Does a stack of three dielectric layers reflect at every angle up to 60°?

An infinite stack of period 1 has thicknesses d = 0.2, 0.5 and 0.3 and permittivities ε = 2.5, 16 and 2. Let ν be the period over the vacuum wavelength, and λ = (2πν)². Light that has angle θ in vacuum obeys −(p u′)′ = λ w u, with p = 1 and w = ε − sin²θ for TE waves, or p = 1/ε and w = 1 − sin²θ/ε for TM waves. The first gap runs from ν₁ to ν₂. Is any frequency in it for both polarizations and all θ ≤ 60°?

Bounds are rounded outwards (lower ones down, upper ones up). Percentages come from the printed numbers.

As θ grows w falls, so by min–max every edge rises, and only ν₂ at 0° and ν₁ at 60° matter. At 0° the two polarizations have the same bands, so start there with TE. The edges are the two lowest antiperiodic eigenvalues λⱼ = 1/xⱼ, and by Hadamard's theorem the period's transfer matrix has (2 + tr T)/4 = Π(1 − λxⱼ). A layer with r = d/p, m = wd and φ² = λrm multiplies (u, pu′) by [[cos φ, r sin φ/φ], [−λm sin φ/φ, cos φ]]. The running product T is a power series with exact rational coefficients, shown here cut short and rounded:

through layer | r | m | T₁₁ | T₁₂ | T₂₁ | T₂₂
1 | 0.2 | 0.5 | 1 − 0.05λ + 0.00041667λ² | 0.2 − 0.0033333λ | −0.5λ + 0.0083333λ² | 1 − 0.05λ + 0.00041667λ²
2 | 0.5 | 8 | 1 − 2.3λ + 0.93792λ² | 0.7 − 0.76167λ | −8.5λ + 6.7417λ² | 1 − 3.65λ + 1.8604λ²
3 | 0.3 | 0.6 | 1 − 4.94λ + 3.2453λ² | 1 − 1.9287λ | −9.1λ + 8.9047λ² | 1 − 4.16λ + 2.6599λ²

The full, unrounded product has
(2 + tr T)/4 ≈ 1 − 2.275 λ + 1.47628 λ² − 0.372181 λ³ + 0.0499642 λ⁴ − 0.00416871 λ⁵ + …

The xⱼ are the Green's operator's eigenvalues, all positive, and Newton's identities give its traces sₙ = Σ xⱼⁿ:
s₁ = Σr Σm/4 = 1×9.1/4 = 2.275
s₂ ≈ 2.275 s₁ − 1.47628 × 2 ≈ 2.22307
s₃ ≈ 2.275 s₂ − 1.47628 s₁ + 0.372181 × 3 ≈ 2.81549
s₄ ≈ 2.275 s₃ − 1.47628 s₂ + 0.372181 s₁ − 0.0499642 × 4 ≈ 3.77022
s₅ ≈ 2.275 s₄ − 1.47628 s₃ + 0.372181 s₂ − 0.0499642 s₁ + 0.00416871 × 5 ≈ 5.15536

Since x₁ ≤ s₁, ν₁ ≥ 0.105 (Lyapunov, Krein). The ratio sₙ/sₙ₋₁ bounds x₁ from below, being a weighted mean of the xⱼ. Likewise the roots of (s₃ − xs₂)(s₅ − xs₄) = (s₄ − xs₃)² are Ritz values, and bound x₁ and x₂ from below. From these s₂ to s₅, x² − 1.8608x + 0.66077 ≈ 0, so x₁ ≥ 1.3830 and x₂ ≥ 0.477. Each leaves less of s₅ for the other: x₁⁵ + x₂⁵ ≤ s₅, with x₂ ≤ x₁, gives x₁ ≤ 1.3869 and x₂ ≤ 0.626. The exact traces confirm all four. Without rounding, in terms of ν = 1/(2π√x), and ending at other traces, against a true gap of about 0.08252 (uncertified, from the roots of 2 + tr T):

last trace | ν₁ | ν₂ | share of the gap proved
1 | ≥ 0.105 | ≥ 0.149 | none
2 | [0.130, 0.162] | ≥ 0.155 | none
3 | [0.1339, 0.1415] | ≥ 0.165 | 28.5%
4 | [0.1348, 0.1368] | [0.178, 0.333] | 49.9%
5 | [0.13514, 0.13534] | [0.201, 0.231] | 79.6%
6 | [0.135192, 0.135205] | [0.2140, 0.2196] | 95.5%
7 | [0.1351958, 0.1351966] | [0.21708, 0.21800] | 99.2%
8 | [0.1351960, 0.1351961] | [0.21761, 0.21777] | 99.9%
9 | [0.1351960, 0.1351961] | [0.217699, 0.217724] | 99.98%

For TM at 60°:

through layer | r | m | T₁₁ | T₁₂ | T₂₁ | T₂₂
1 | 0.5 | 0.14 | 1 − 0.035λ + 0.00020417λ² | 0.5 − 0.0058333λ | −0.14λ + 0.0016333λ² | 1 − 0.035λ + 0.00020417λ²
2 | 8 | 0.4765625 | 1 − 3.0613λ + 1.3973λ² | 8.5 − 6.3223λ | −0.61656λ + 0.58800λ² | 1 − 2.1795λ + 0.82674λ²
3 | 0.6 | 0.1875 | 1 − 3.4874λ + 1.9297λ² | 9.1 − 8.1194λ | −0.80406λ + 1.2002λ² | 1 − 3.8295λ + 2.1652λ²

The full, unrounded product has
(2 + tr T)/4 ≈ 1 − 1.82924 λ + 1.02373 λ² − 0.224172 λ³ + 0.0261385 λ⁴ − 0.00189321 λ⁵ + …

s₁ = Σr Σm/4 = 9.1×0.8040625/4 = 1.8292421875
s₂ ≈ 1.82924 s₁ − 1.02373 × 2 ≈ 1.29866
s₃ ≈ 1.82924 s₂ − 1.02373 s₁ + 0.224172 × 3 ≈ 1.17543
s₄ ≈ 1.82924 s₃ − 1.02373 s₂ + 0.224172 s₁ − 0.0261385 × 4 ≈ 1.12618
s₅ ≈ 1.82924 s₄ − 1.02373 s₃ + 0.224172 s₂ − 0.0261385 s₁ + 0.00189321 × 5 ≈ 1.10951

From these s₂ to s₅, x² − 1.4480x + 0.44345 ≈ 0, so x₁ ≥ 1.0081 and x₂ ≥ 0.439. Then x₁ ≤ 1.0180 and x₂ ≤ 0.585. The exact traces confirm all four. Without rounding, in terms of ν = 1/(2π√x), and ending at other traces, against a true gap of about 0.065795:

last trace | ν₁ | ν₂ | share of the gap proved
1 | ≥ 0.117 | ≥ 0.166 | none
2 | [0.149, 0.189] | ≥ 0.177 | none
3 | [0.154, 0.168] | ≥ 0.182 | 21.3%
4 | [0.1568, 0.1615] | [0.190, 0.376] | 43.3%
5 | [0.15774, 0.15851] | [0.208, 0.240] | 75.2%
6 | [0.157965, 0.158030] | [0.2202, 0.2260] | 94.5%
7 | [0.1579860, 0.1579909] | [0.22321, 0.22410] | 99.1%
8 | [0.1579875, 0.1579880] | [0.22369, 0.22384] | 99.9%
9 | [0.1579877, 0.1579878] | [0.223769, 0.223790] | 99.98%

So ν₁ at 60° lies in [0.1579877, 0.1579878] for TM, and nine traces likewise put it in [0.13901, 0.13902] for TE, against [0.217699, 0.217724] for ν₂ at 0°. Hence 0.1579878 < ν < 0.217699 is in the gap throughout, which is 72% of the gap proved at 0°.